Density-matrix bounds for HPF as the P–F bond stretches, (5e, 5o)

The model geometry is Cs, with these bond lengths in Å: P–F 1.62; P–H 1.44. Angle: H–P–F 96°. From there P–F is set to r = 1.4, 1.62, 1.9, 2.3, 2.8, 3.2 and 4.1 Å, the pieces moving rigidly. At each point H is the Coulomb Hamiltonian of 5 electrons in the 5 natural orbitals of a ²A″ CASSCF/cc-pVDZ solution, with 10 inner orbitals (8 a′, 2 a″) kept full. This finite model is defined by its integrals in double precision, and its lower bounds say nothing about the continuum.

Orbitals at 1.62 Å (Cs labels; main atomic weights):
1 (a′): σ(P–F); F 2p 69%, P 3p 23%
2 (a′): σ(P–H); H 1s 48%, P 3p 42%
3 (a″): P 3pπ
4 (a′): σ*(P–H); H 1s 42%, P 3p 37%
5 (a′): σ*(P–F); P 3p 53%, F 2p 11%, non-valence 25%

E(r) is H's lowest doublet eigenvalue, in millihartree (mEh) from −440.741 hartree. The correlation energy will mean its depth below Φ, the high-spin determinant of these orbitals with most weight in that state. How do the lower bounds hold up along this path, and what do they prove about its shape?

Energy bounds are rounded outwards (lower ones down, upper ones up). The gaps and percentages that follow come from the printed numbers, and are rounded up where marked ≤.

⟨H⟩ is linear in the one- and two-electron density matrices (the moments), so its minimum under conditions that every state obeys is a lower bound, here certified in interval arithmetic. The minimizing moments are called the optimum. With annihilators a, occupations n = a†a and their total N, ⟨B†B⟩ ≥ 0 for any linear combination B of monomials aa (D), a†a† (Q) or a†a (G). For aaa (T1) or a†aa (T2), the three-electron terms cancel in ⟨B†B + BB†⟩ ≥ 0. With S_z = S = 1/2, the sum rules are ⟨X(N↑ − 3)⟩ = ⟨X(N↓ − 2)⟩ = ⟨XS₊⟩ = 0 for X = 1 or a†a.

Full CI gives the trial state Ψ (²A″), which is numerically exact, so the gaps below are the lower bounds' own slack.
r | natural occupations | weight of Φ | correlation energy | E ≤
1.4 Å | 1.99 1.98 1.00 0.02 0.01 | 0.98 | 30.6 | 18.875
1.62 Å | 1.98 1.98 1.00 0.03 0.02 | 0.98 | 36.9 | −36.768
1.9 Å | 1.97 1.95 1.00 0.05 0.02 | 0.96 | 48.5 | −18.240
2.3 Å | 1.97 1.81 1.00 0.19 0.03 | 0.89 | 82.4 | 32.813
2.8 Å | 1.97 1.43 1.00 0.57 0.03 | 0.65 | 162 | 63.780
3.2 Å | 1.97 1.21 1.00 0.79 0.03 | 0.50 | 218 | 69.662
4.1 Å | 1.97 1.04 1.00 0.96 0.03 | 0.39 | 288 | 71.868
At 3.2 Å and 4.1 Å, Φ is a poor reference. It may lie well above the Hartree–Fock determinant, which would make the relative gaps there look smaller.

Lower bounds, with each gap as a share of the correlation energy:
r | DQ | DQG | DQG+T1 | DQG+T1+T2
1.4 Å | 9.45 (31%) | 18.716 (0.52%) | 18.872 (0.0098%) | 18.874 (≤ 0.0033%)
1.62 Å | −51.03 (39%) | −37.070 (0.82%) | −36.776 (0.022%) | −36.769 (≤ 0.0028%)
1.9 Å | −35.73 (36%) | −18.814 (1.2%) | −18.264 (0.049%) | −18.241 (≤ 0.0021%)
2.3 Å | 16.09 (20%) | 31.683 (1.4%) | 32.744 (0.084%) | 32.811 (≤ 0.0025%)
2.8 Å | 46.25 (11%) | 62.554 (0.76%) | 63.700 (0.049%) | 63.778 (≤ 0.0013%)
3.2 Å | 51.13 (8.5%) | 68.661 (0.46%) | 69.602 (0.028%) | 69.661 (≤ 0.00046%)
4.1 Å | 51.6 (7.0%) | 71.141 (0.25%) | 71.816 (0.018%) | 71.867 (≤ 0.00035%)
mean seconds | 0.06 | 0.1 | 0.2 | 0.8

Next is the DQG optimum, uncertified. An eigenvalue is the least value of a condition's mean square over B with coefficients of norm 1 (– if above −10⁻⁵).
r | DQG gap | largest difference from Ψ's occupations | T1 eigenvalue | T2 eigenvalue | gap closed by T1
1.4 Å | 0.159 | 0.0001 | −0.00035 | −0.00058 | 98%
1.62 Å | 0.302 | 0.0005 | −0.00081 | −0.0013 | 97%
1.9 Å | 0.574 | 0.0007 | −0.0018 | −0.0027 | 96%
2.3 Å | 1.130 | 0.0018 | −0.0046 | −0.0072 | 94%
2.8 Å | 1.226 | 0.0023 | −0.0063 | −0.0091 | 93%
3.2 Å | 1.001 | 0.0045 | −0.0074 | −0.010 | 94%
4.1 Å | 0.727 | 0.0040 | −0.0090 | −0.011 | 93%

At 1.62 Å, Ψ has the leading weights |22100⟩ 0.978, |20120⟩ 0.0082, |02102⟩ 0.0050 (digits are occupations of that point's natural orbitals, in order). The DQG optimum violates T2, for example on orbitals 3 [P 3pπ] and 4 [σ*(P–H)]. For B = a†₄↑a₃↓a₃↑ (braces are anticommutators), {B†, B} = n₃↑n₃↓(1−n₄↑) + (1−n₃↑)(1−n₃↓)n₄↑ = n₄↑ + n₃↑n₃↓ − n₃↑n₄↑ − n₃↓n₄↑ has the rounded mean 0.00000 in Ψ, but −0.00017 in that optimum. Alone, this inequality gives E ≥ −37.067, closing 1.0% of the gap.

That optimum also violates T1, for example on orbitals 1 [σ(P–F)] and 3 [P 3pπ]. For B = a₃↓a₃↑a₁↓, {B†, B} = n₁↓n₃↑n₃↓ + (1−n₁↓)(1−n₃↑)(1−n₃↓) = 1 − n₁↓ − n₃↑ − n₃↓ + n₁↓n₃↑ + n₁↓n₃↓ + n₃↑n₃↓ has the rounded mean 0.0000 in Ψ, but −0.0003 in that optimum. Alone, this inequality gives E ≥ −37.068, closing 0.7% of the gap.

At 2.8 Å, where the DQG gap is largest in mEh, Ψ has the leading weights |22100⟩ 0.650, |20120⟩ 0.229, |21110⟩ 0.106. The DQG optimum violates T1, for example on orbitals 1 [σ(P–H)], 2 [σ(P–F)], 4 [σ*(P–F)] and 5 [σ*(P–H)]. Take B₁ = a₅↑a₂↓a₁↑ and B₂ = a₅↑a₄↑a₁↓.
rounded mean of | Ψ | DQG
{B₁†, B₁} = n₁↑n₂↓n₅↑ + (1−n₁↑)(1−n₂↓)(1−n₅↑) = 1 − n₁↑ − n₂↓ − n₅↑ + n₁↑n₂↓ + n₁↑n₅↑ + n₂↓n₅↑ | 0.0019 | 0.0007
{B₂†, B₂} = n₁↓n₄↑n₅↑ + (1−n₁↓)(1−n₄↑)(1−n₅↑) | 0.0003 | −0.0005
{B₁†, B₂} = [n₅↑ + (1−n₅↑)]a†₁↑a†₂↓a₄↑a₁↓ = a†₁↑a†₂↓a₄↑a₁↓ | 0.0002 | 0.0033
The last column's −0.0005 for B₂ is already impossible, and the cross term makes it worse. For B = B₁ − B₂, ⟨B†B + BB†⟩ = 0.0007 − 0.0005 − 2×0.0033 = −0.0064, against 0.0018 in Ψ. Alone, this 2×2 block gives E ≥ 62.601, closing 3.8% of the gap.

That optimum also violates T2, for example on orbitals 1 [σ(P–H)], 2 [σ(P–F)], 4 [σ*(P–F)] and 5 [σ*(P–H)]. Take B₁ = a†₂↓a₅↓a₁↓ and B₂ = a†₄↑a₅↓a₁↑.
rounded mean of | Ψ | DQG
{B₁†, B₁} = n₁↓(1−n₂↓)n₅↓ + (1−n₁↓)n₂↓(1−n₅↓) = n₂↓ − n₁↓n₂↓ + n₁↓n₅↓ − n₂↓n₅↓ | 0.0019 | 0.0008
{B₂†, B₂} = n₁↑(1−n₄↑)n₅↓ + (1−n₁↑)n₄↑(1−n₅↓) | 0.0003 | −0.0004
{B₁†, B₂} = −[n₅↓ + (1−n₅↓)]a†₁↓a†₄↑a₂↓a₁↑ = −a†₁↓a†₄↑a₂↓a₁↑ | −0.0002 | −0.0033
The last column's −0.0004 for B₂ is already impossible, and the cross term makes it worse. For B = B₁ + B₂, ⟨B†B + BB†⟩ = 0.0008 − 0.0004 − 2×0.0033 = −0.0062, against 0.0018 in Ψ. Alone, this 2×2 block gives E ≥ 62.599, closing 3.7% of the gap.

At 4.1 Å, Ψ has the leading weights |22100⟩ 0.391, |20120⟩ 0.349, |21110⟩ 0.243. The DQG optimum violates T1, for example on orbitals 1 [σ(P–H)], 2 [σ(P–F)], 4 [σ*(P–F)] and 5 [σ*(P–H)]. Take B₁ = a₅↑a₄↓a₁↑ and B₂ = a₅↓a₂↑a₁↑.
rounded mean of | Ψ | DQG
{B₁†, B₁} = n₁↑n₄↓n₅↑ + (1−n₁↑)(1−n₄↓)(1−n₅↑) = 1 − n₁↑ − n₄↓ − n₅↑ + n₁↑n₄↓ + n₁↑n₅↑ + n₄↓n₅↑ | 0.002 | 0.001
{B₂†, B₂} = n₁↑n₂↑n₅↓ + (1−n₁↑)(1−n₂↑)(1−n₅↓) | 0.001 | 0.000
{B₁†, B₂} = [n₁↑ + (1−n₁↑)]a†₄↓a†₅↑a₅↓a₂↑ = a†₄↓a†₅↑a₅↓a₂↑ | 0.000 | 0.005
In the last column B₂ has a mean square of about zero, which by Cauchy–Schwarz leaves no room for such a cross term. For B = B₁ − B₂, ⟨B†B + BB†⟩ = 0.001 + 0.000 − 2×0.005 = −0.009, against 0.003 in Ψ. Alone, this 2×2 block, the better of two tried, gives E ≥ 71.248, closing 15% of the gap.

One point's lower bound and another's upper bound enclose E(4.1 Å) − E(1.62 Å), which the trial energies put at 108.636.
conditions | at least | at most | width over that
DQG | 71.141 − (−36.768) = 107.909 | 71.868 − (−37.070) = 108.938 | 0.95%
DQG+T1 | 71.816 − (−36.768) = 108.584 | 71.868 − (−36.776) = 108.644 | 0.055%
DQG+T1+T2 | 71.867 − (−36.768) = 108.635 | 71.868 − (−36.769) = 108.637 | 0.0018%
DQ proves that 1.62 Å is the lowest of these points in this orbital space.